Three-index conditions on a few orbitals: doublet MgGa, (5e, 8o)

The bond length is set to 2.86 Å. H is the Coulomb Hamiltonian of 5 electrons in the 8 natural orbitals of a ²B₂ CASSCF/cc-pVDZ solution, with 19 inner orbitals (10 a₁, 1 a₂, 4 b₁, 4 b₂) kept full. This finite model is defined by its integrals in double precision, and its lower bounds say nothing about the continuum.

Orbitals (C2v labels; main atomic weights):
1 (a₁): σ; Ga 4s 82%, Mg 3s 14%
2 (a₁): mixed σ; Mg 3s 66%, Ga 4p 19%
3 (b₂): Ga 4pπ
4 (a₁): σ; Ga 4p 57%, Mg 3p 27%
5 (b₁): π; Ga 4p 54%, Mg 3p 39%
6 (b₂): Mg 3pπ
7 (b₁): π*; Mg 3p 54%, Ga 4p 40%
8 (a₁): σ*; Mg 3p 51%, Ga 4p 19%, non-valence 24%

The determinant Φ with occupations |22100000⟩ and unpaired spins up lies at −2122.7922 hartree. E is H's lowest doublet eigenvalue, in millihartree (mEh) from there, and −E will be called the correlation energy. On which orbitals must T1 and T2′ be imposed to mend the DQG lower bound?

Energy bounds are rounded outwards (lower ones down, upper ones up). The gaps and percentages that follow come from the printed numbers.

⟨H⟩ is linear in the one- and two-electron density matrices (the moments), so its minimum under conditions that every state obeys is a lower bound, here certified in interval arithmetic. The minimizing moments are called the optimum. With annihilators a, occupations n = a†a and their total N, ⟨B†B⟩ ≥ 0 for any linear combination B of monomials aa (D), a†a† (Q) or a†a (G). For aaa (T1) or a†aa (T2), the three-electron terms cancel in ⟨B†B + BB†⟩ ≥ 0. T2′ is ⟨B†B + CC†⟩ ≥ 0, where C is of type a†aa and B adds single annihilators to it. With S_z = S = 1/2, the sum rules are ⟨X(N↑ − 3)⟩ = ⟨X(N↓ − 2)⟩ = ⟨XS₊⟩ = 0 for X = 1 or a†a.

Full CI (252 ²B₂ functions) gives a state Ψ with the leading weights |22100000⟩ 0.876, |20120000⟩ 0.038, |21010100⟩ 0.0097, |11101010⟩ 0.0095, |20102000⟩ 0.0079, |11110001⟩ 0.0077 and occupations 1.937, 1.830, 0.991, 0.110, 0.046, 0.036, 0.032, 0.018. Ψ proves E ≤ −60.115 and is numerically exact, so a lower bound's gap to that is its own slack. DQG gives E ≥ −71.26 in 1.4 s, a gap of 11.145 mEh, or 19% of the correlation energy.

Restricted to k orbitals, T1 and T2′ are matrices with one row for each operator, or C(2k,3) + 2k C(2k,2) + 2k rows. The DQG optimum, with (uncertified) occupations 1.915, 1.800, 0.941, 0.159, 0.069, 0.051, 0.040, 0.026, violates them by over 10⁻⁵ on 4 of the 28 pairs, 26 of the 56 triples and 60 of the 70 quadruples of orbitals. An eigenvalue is the least value of a condition's mean square over B with coefficients of norm 1. Each line below adds the conditions on one of the most violated sets to DQG, or on all sets of a size at once, as separate matrices.
orbitals | rows | lowest eigenvalue | E ≥ | DQG gap closed
{3,6} | 32 | −0.0087 | −71.14 | 1.1%
{1,2} | 32 | −0.0065 | −71.19 | 0.6%
{3,4,6} | 116 | −0.0091 | −71.08 | 1.6%
{1,2,4} | 116 | −0.0088 | −71.07 | 1.7%
{1,3,6} | 116 | −0.0087 | −71.13 | 1.2%
{1,2,5,7} | 288 | −0.014 | −70.57 | 6.2%
{1,2,4,8} | 288 | −0.012 | −70.07 | 11%
{2,3,6,8} | 288 | −0.011 | −70.91 | 3.1%
{1,3,4,6} | 288 | −0.010 | −71.03 | 2.1%
all pairs | 896 | – | −71.03 | 2.1%
all triples | 6496 | – | −70.61 | 5.8%

Now grow the best of those quadruples, 1 [σ], 2 [mixed σ], 4 [σ] and 8 [σ*], by adding each time the orbital that exposes the lowest eigenvalue. The DQG optimum violates T2′ on the set. For B = a†₁↓a₂↑a₁↑ (braces are anticommutators), {B†, B} = n₁↑(1−n₁↓)n₂↑ + (1−n₁↑)n₁↓(1−n₂↑) = n₁↓ − n₁↑n₁↓ + n₁↑n₂↑ − n₁↓n₂↑ has the mean 0.005 in Ψ, but −0.006 in that optimum. With 288 rows on {1,2,4,8} (2.1 s), E ≥ −70.07: 11% of the DQG gap is closed.

Adding orbital 3, 5, 6 or 7 would expose an eigenvalue of −0.0075, −0.0054, −0.0045 or −0.0026, so 3 [Ga 4pπ] is next. The previous optimum violates T2′ on the enlarged set. Take B₁ = a†₃↓a₃↑a₁↑, B₂ = a†₁↓a₈↑a₂↑, B₃ = a†₂↓a₈↑a₁↑ and B₄ = a†₁↓a₈↑a₁↑, with {B₁†, B₂} = 0.
rounded mean of | Ψ | optimum
{B₁†, B₁} = n₁↑n₃↑(1−n₃↓) + (1−n₁↑)(1−n₃↑)n₃↓ = n₃↓ + n₁↑n₃↑ − n₁↑n₃↓ − n₃↑n₃↓ | 0.9502 | 0.9239
{B₂†, B₂} = (1−n₁↓)n₂↑n₈↑ + n₁↓(1−n₂↑)(1−n₈↑) | 0.0691 | 0.0614
{B₃†, B₃} = n₁↑(1−n₂↓)n₈↑ + (1−n₁↑)n₂↓(1−n₈↑) | 0.0170 | 0.0116
{B₄†, B₄} = n₁↑(1−n₁↓)n₈↑ + (1−n₁↑)n₁↓(1−n₈↑) | 0.0127 | 0.0086
{B₁†, B₃} = −[n₁↑ + (1−n₁↑)]a†₂↓a†₃↑a₈↑a₃↓ = −a†₂↓a†₃↑a₈↑a₃↓ | −0.0233 | −0.0317
{B₁†, B₄} = −[n₁↑ + (1−n₁↑)]a†₁↓a†₃↑a₈↑a₃↓ = −a†₁↓a†₃↑a₈↑a₃↓ | 0.0323 | 0.0524
{B₂†, B₃} = −[n₈↑ + (1−n₈↑)]a†₂↑a†₂↓a₁↓a₁↑ = −a†₂↑a†₂↓a₁↓a₁↑ | −0.0168 | −0.0178
{B₂†, B₄} = [(1−n₁↓)n₈↑ − n₁↓(1−n₈↑)]a†₂↑a₁↑ = −(n₁↓ − n₈↑)a†₂↑a₁↑ | 0.0079 | 0.0088
{B₃†, B₄} = −[n₁↑n₈↑ − (1−n₁↑)(1−n₈↑)]a†₁↓a₂↓ = (1 − n₁↑ − n₈↑)a†₁↓a₂↓ | 0.0051 | 0.0016
For B = B₁ + 4B₂ + 8B₃ − 9B₄, the last column gives ⟨B†B + BB†⟩ = 0.9239 + 16×0.0614 + 64×0.0116 + 81×0.0086 − 16×0.0317 − 18×0.0524 − 64×0.0178 − 72×0.0088 − 144×0.0016 = −0.1083, against 0.8399 in Ψ. With 580 rows on {1,2,3,4,8} (2.9 s), E ≥ −69.37: 17% of the DQG gap is closed.

Adding orbital 5, 6 or 7 would expose an eigenvalue of −0.0050, −0.018 or −0.0018, so 6 [Mg 3pπ] is next. The previous optimum violates T2′ on the enlarged set. For B = a†₆↓a₆↑a₃↑, {B†, B} = n₃↑n₆↑(1−n₆↓) + (1−n₃↑)(1−n₆↑)n₆↓ = n₆↓ + n₃↑n₆↑ − n₃↑n₆↓ − n₆↑n₆↓ has the mean 0.005 in Ψ, but −0.004 in that optimum. With 1,024 rows on {1,2,3,4,6,8} (6.2 s), E ≥ −65.24: 54% of the DQG gap is closed.

Adding orbital 5 or 7 would expose an eigenvalue of −0.0060 or −0.0030, so 5 [π] is next. The previous optimum violates T1 on the enlarged set. Take B₁ = a₈↑a₆↑a₅↑, B₂ = a₆↑a₅↑a₄↑, B₃ = a₅↑a₃↑a₂↑ and B₄ = a₅↑a₃↑a₁↑.
rounded mean of | Ψ | optimum
{B₁†, B₁} = n₅↑n₆↑n₈↑ + (1−n₅↑)(1−n₆↑)(1−n₈↑) = 1 − n₅↑ − n₆↑ − n₈↑ + n₅↑n₆↑ + n₅↑n₈↑ + n₆↑n₈↑ | 0.941916 | 0.921113
{B₂†, B₂} = n₄↑n₅↑n₆↑ + (1−n₄↑)(1−n₅↑)(1−n₆↑) | 0.901600 | 0.875278
{B₃†, B₃} = n₂↑n₃↑n₅↑ + (1−n₂↑)(1−n₃↑)(1−n₅↑) | 0.015157 | 0.017394
{B₄†, B₄} = n₁↑n₃↑n₅↑ + (1−n₁↑)(1−n₃↑)(1−n₅↑) | 0.012121 | 0.003403
{B₁†, B₂} = [n₅↑n₆↑ − (1−n₅↑)(1−n₆↑)]a†₈↑a₄↑ = −(1 − n₅↑ − n₆↑)a†₈↑a₄↑ | 0.002152 | 0.002017
{B₁†, B₃} = [n₅↑ + (1−n₅↑)]a†₆↑a†₈↑a₃↑a₂↑ = a†₆↑a†₈↑a₃↑a₂↑ | 0.029286 | 0.030501
{B₁†, B₄} = [n₅↑ + (1−n₅↑)]a†₆↑a†₈↑a₃↑a₁↑ = a†₆↑a†₈↑a₃↑a₁↑ | 0.003777 | 0.006346
{B₂†, B₃} = −[n₅↑ + (1−n₅↑)]a†₄↑a†₆↑a₃↑a₂↑ = −a†₄↑a†₆↑a₃↑a₂↑ | 0.057180 | 0.061152
{B₂†, B₄} = −[n₅↑ + (1−n₅↑)]a†₄↑a†₆↑a₃↑a₁↑ = −a†₄↑a†₆↑a₃↑a₁↑ | −0.008926 | −0.015245
{B₃†, B₄} = [n₃↑n₅↑ − (1−n₃↑)(1−n₅↑)]a†₂↑a₁↑ = −(1 − n₃↑ − n₅↑)a†₂↑a₁↑ | −0.002627 | −0.007020
For B = B₁ + B₂ − 23B₃ − 45B₄, the last column gives ⟨B†B + BB†⟩ = 0.921113 + 0.875278 + 529×0.017394 + 2025×0.003403 + 2×0.002017 − 46×0.030501 − 90×0.006346 − 46×0.061152 + 90×0.015245 − 2070×0.007020 = −0.053602, against 25.458982 in Ψ. With 1,652 rows on {1,2,3,4,5,6,8} (8.7 s), E ≥ −64.54: 60% of the DQG gap is closed.

Orbital 7 [π*] comes last. The previous optimum violates T1 on the enlarged set. Take B₁ = a₅↓a₃↑a₂↑, B₂ = a₅↓a₃↑a₁↑ and B₃ = a₇↓a₃↑a₁↑.
rounded mean of | Ψ | optimum
{B₁†, B₁} = n₂↑n₃↑n₅↓ + (1−n₂↑)(1−n₃↑)(1−n₅↓) = 1 − n₂↑ − n₃↑ − n₅↓ + n₂↑n₃↑ + n₂↑n₅↓ + n₃↑n₅↓ | 0.0141 | 0.0217
{B₂†, B₂} = n₁↑n₃↑n₅↓ + (1−n₁↑)(1−n₃↑)(1−n₅↓) | 0.0135 | 0.0143
{B₃†, B₃} = n₁↑n₃↑n₇↓ + (1−n₁↑)(1−n₃↑)(1−n₇↓) | 0.0084 | 0.0071
{B₁†, B₂} = [n₃↑n₅↓ − (1−n₃↑)(1−n₅↓)]a†₂↑a₁↑ = −(1 − n₃↑ − n₅↓)a†₂↑a₁↑ | −0.0014 | −0.0045
{B₁†, B₃} = [n₃↑ + (1−n₃↑)]a†₂↑a†₅↓a₇↓a₁↑ = a†₂↑a†₅↓a₇↓a₁↑ | 0.0067 | 0.0091
{B₂†, B₃} = [n₁↑n₃↑ − (1−n₁↑)(1−n₃↑)]a†₅↓a₇↓ = −(1 − n₁↑ − n₃↑)a†₅↓a₇↓ | −0.0057 | −0.0102
For B = B₁ − 2B₂ − 3B₃, the last column gives ⟨B†B + BB†⟩ = 0.0217 + 4×0.0143 + 9×0.0071 + 4×0.0045 − 6×0.0091 − 12×0.0102 = −0.0162, against 0.0407 in Ψ.
The previous optimum violates T2′ on the enlarged set. Take B₁ = a†₅↓a₇↑a₂↑ and B₂ = a†₇↓a₇↑a₂↑.
rounded mean of | Ψ | optimum
{B₁†, B₁} = n₂↑(1−n₅↓)n₇↑ + (1−n₂↑)n₅↓(1−n₇↑) = n₅↓ − n₂↑n₅↓ + n₂↑n₇↑ − n₅↓n₇↑ | 0.0113 | 0.0077
{B₂†, B₂} = n₂↑n₇↑(1−n₇↓) + (1−n₂↑)(1−n₇↑)n₇↓ | 0.0074 | 0.0067
{B₁†, B₂} = −[n₂↑n₇↑ − (1−n₂↑)(1−n₇↑)]a†₇↓a₅↓ = (1 − n₂↑ − n₇↑)a†₇↓a₅↓ | −0.0070 | −0.0091
In the last column the cross term's size exceeds the Cauchy–Schwarz limit √(0.0077×0.0067) = 0.0072. For B = B₁ + B₂, ⟨B†B + BB†⟩ = 0.0077 + 0.0067 − 2×0.0091 = −0.0038, against 0.0047 in Ψ. With 2,496 rows on {1,2,3,4,5,6,7,8} (18 s), E ≥ −60.522: 96% of the DQG gap is closed, and 0.407 mEh (0.68% of the correlation energy) is left.

So 6 of the 8 orbitals, with 41% of the rows, bring 56% of what all 8 gain.